Does a stack of three dielectric layers reflect at every angle up to 45°?

An infinite stack of period 1 has thicknesses d = 0.7, 0.1 and 0.2 and permittivities ε = 2, 16 and 12.5. Let ν be the period over the vacuum wavelength, and λ = (2πν)². Light that has angle θ in vacuum obeys −(p u′)′ = λ w u, with p = 1 and w = ε − sin²θ for TE waves, or p = 1/ε and w = 1 − sin²θ/ε for TM waves. The first gap runs from ν₁ to ν₂. Is any frequency in it for both polarizations and all θ ≤ 45°?

Bounds are rounded outwards (lower ones down, upper ones up). Percentages come from the printed numbers.

As θ grows w falls, so by min–max every edge rises, and only ν₂ at 0° and ν₁ at 45° matter. At 0° the two polarizations have the same bands, so start there with TE. The edges are the two lowest antiperiodic eigenvalues λⱼ = 1/xⱼ, and by Hadamard's theorem the period's transfer matrix has (2 + tr T)/4 = Π(1 − λxⱼ). A layer with r = d/p, m = wd and φ² = λrm multiplies (u, pu′) by [[cos φ, r sin φ/φ], [−λm sin φ/φ, cos φ]]. The running product T is a power series with exact rational coefficients, shown here cut short and rounded:

through layer | r | m | T₁₁ | T₁₂ | T₂₁ | T₂₂
1 | 0.7 | 1.4 | 1 − 0.49λ + 0.040017λ² | 0.7 − 0.11433λ | −1.4λ + 0.22867λ² | 1 − 0.49λ + 0.040017λ²
2 | 0.1 | 1.6 | 1 − 0.71λ + 0.10688λ² | 0.8 − 0.222λ | −3λ + 1.1673λ² | 1 − 1.69λ + 0.29308λ²
3 | 0.2 | 2.5 | 1 − 1.56λ + 0.57827λ² | 1 − 0.77667λ | −5.5λ + 3.9007λ² | 1 − 3.94λ + 1.4477λ²

The full, unrounded product has
(2 + tr T)/4 ≈ 1 − 1.375 λ + 0.5064833 λ² − 0.07442311 λ³ + 0.005850193 λ⁴ − 0.0002859668 λ⁵ + …

The xⱼ are the Green's operator's eigenvalues, all positive, and Newton's identities give its traces sₙ = Σ xⱼⁿ:
s₁ = Σr Σm/4 = 1×5.5/4 = 1.375
s₂ ≈ 1.375 s₁ − 0.5064833 × 2 ≈ 0.8776584
s₃ ≈ 1.375 s₂ − 0.5064833 s₁ + 0.07442311 × 3 ≈ 0.7336351
s₄ ≈ 1.375 s₃ − 0.5064833 s₂ + 0.07442311 s₁ − 0.005850193 × 4 ≈ 0.6431599
s₅ ≈ 1.375 s₄ − 0.5064833 s₃ + 0.07442311 s₂ − 0.005850193 s₁ + 0.0002859668 × 5 ≈ 0.5714748

Since x₁ ≤ s₁, ν₁ ≥ 0.135 (Lyapunov, Krein). The ratio sₙ/sₙ₋₁ bounds x₁ from below, being a weighted mean of the xⱼ. Likewise the roots of (s₃ − xs₂)(s₅ − xs₄) = (s₄ − xs₃)² are Ritz values, and bound x₁ and x₂ from below. From these s₂ to s₅, x² − 1.13182x + 0.213273 ≈ 0, so x₁ ≥ 0.89298 and x₂ ≥ 0.238. Each leaves less of s₅ for the other: x₁⁵ + x₂⁵ ≤ s₅, with x₂ ≤ x₁, gives x₁ ≤ 0.89389 and x₂ ≤ 0.326. The exact traces confirm all four. Without rounding, in terms of ν = 1/(2π√x), and ending at other traces, against a true gap of about 0.13824 (uncertified, from the roots of 2 + tr T):

last trace | ν₁ | ν₂ | share of the gap proved
1 | ≥ 0.135 | ≥ 0.191 | none
2 | [0.164, 0.200] | ≥ 0.195 | none
3 | [0.1675, 0.1741] | ≥ 0.218 | 31.8%
4 | [0.1681, 0.1693] | [0.243, 0.451] | 53.3%
5 | [0.168336, 0.168422] | [0.279, 0.326] | 80.0%
6 | [0.1683546, 0.1683600] | [0.298, 0.311] | 93.8%
7 | [0.1683559, 0.1683563] | [0.3047, 0.3074] | 98.6%
8 | [0.1683560, 0.1683561] | [0.30618, 0.30675] | 99.7%
9 | [0.1683560, 0.1683561] | [0.30650, 0.30663] | 99.9%

For TM at 45°:

through layer | r | m | T₁₁ | T₁₂ | T₂₁ | T₂₂
1 | 1.4 | 0.525 | 1 − 0.3675λ + 0.022509λ² | 1.4 − 0.1715λ | −0.525λ + 0.0643125λ² | 1 − 0.3675λ + 0.022509λ²
2 | 1.6 | 0.096875 | 1 − 1.285λ + 0.17659λ² | 3 − 0.90933λ | −0.621875λ + 0.14310λ² | 1 − 0.580625λ + 0.072109λ²
3 | 2.5 | 0.192 | 1 − 3.0797λ + 0.97673λ² | 5.5 − 3.2809λ | −0.813875λ + 0.55443λ² | 1 − 1.3966λ + 0.44173λ²

The full, unrounded product has
(2 + tr T)/4 ≈ 1 − 1.119078 λ + 0.3546146 λ² − 0.04475096 λ³ + 0.003021669 λ⁴ − 0.0001268930 λ⁵ + …

s₁ = Σr Σm/4 = 5.5×0.813875/4 = 1.119078125
s₂ ≈ 1.119078 s₁ − 0.3546146 × 2 ≈ 0.5431065
s₃ ≈ 1.119078 s₂ − 0.3546146 s₁ + 0.04475096 × 3 ≈ 0.3451900
s₄ ≈ 1.119078 s₃ − 0.3546146 s₂ + 0.04475096 s₁ − 0.003021669 × 4 ≈ 0.2316942
s₅ ≈ 1.119078 s₄ − 0.3546146 s₃ + 0.04475096 s₂ − 0.003021669 s₁ + 0.0001268930 × 5 ≈ 0.1584320

From these s₂ to s₅, x² − 0.908428x + 0.150774 ≈ 0, so x₁ ≥ 0.68987 and x₂ ≥ 0.218. Then x₁ ≤ 0.69136 and x₂ ≤ 0.294. The exact traces confirm all four. Without rounding, in terms of ν = 1/(2π√x), and ending at other traces, against a true gap of about 0.128646:

last trace | ν₁ | ν₂ | share of the gap proved
1 | ≥ 0.150 | ≥ 0.212 | none
2 | [0.185, 0.229] | ≥ 0.220 | none
3 | [0.1900, 0.1997] | ≥ 0.238 | 29.8%
4 | [0.1910, 0.1933] | [0.259, 0.485] | 51.1%
5 | [0.19141, 0.19162] | [0.293, 0.341] | 78.8%
6 | [0.191461, 0.191476] | [0.313, 0.324] | 94.5%
7 | [0.1914648, 0.1914658] | [0.3186, 0.3208] | 98.8%
8 | [0.1914650, 0.1914652] | [0.31983, 0.32023] | 99.8%
9 | [0.1914651, 0.1914652] | [0.320057, 0.320134] | 99.96%

So ν₁ at 45° lies in [0.1914651, 0.1914652] for TM, and nine traces likewise put it in [0.1731, 0.1732] for TE, against [0.30650, 0.30663] for ν₂ at 0°. Hence 0.1914652 < ν < 0.30650 is in the gap throughout, which is 83% of the gap proved at 0°.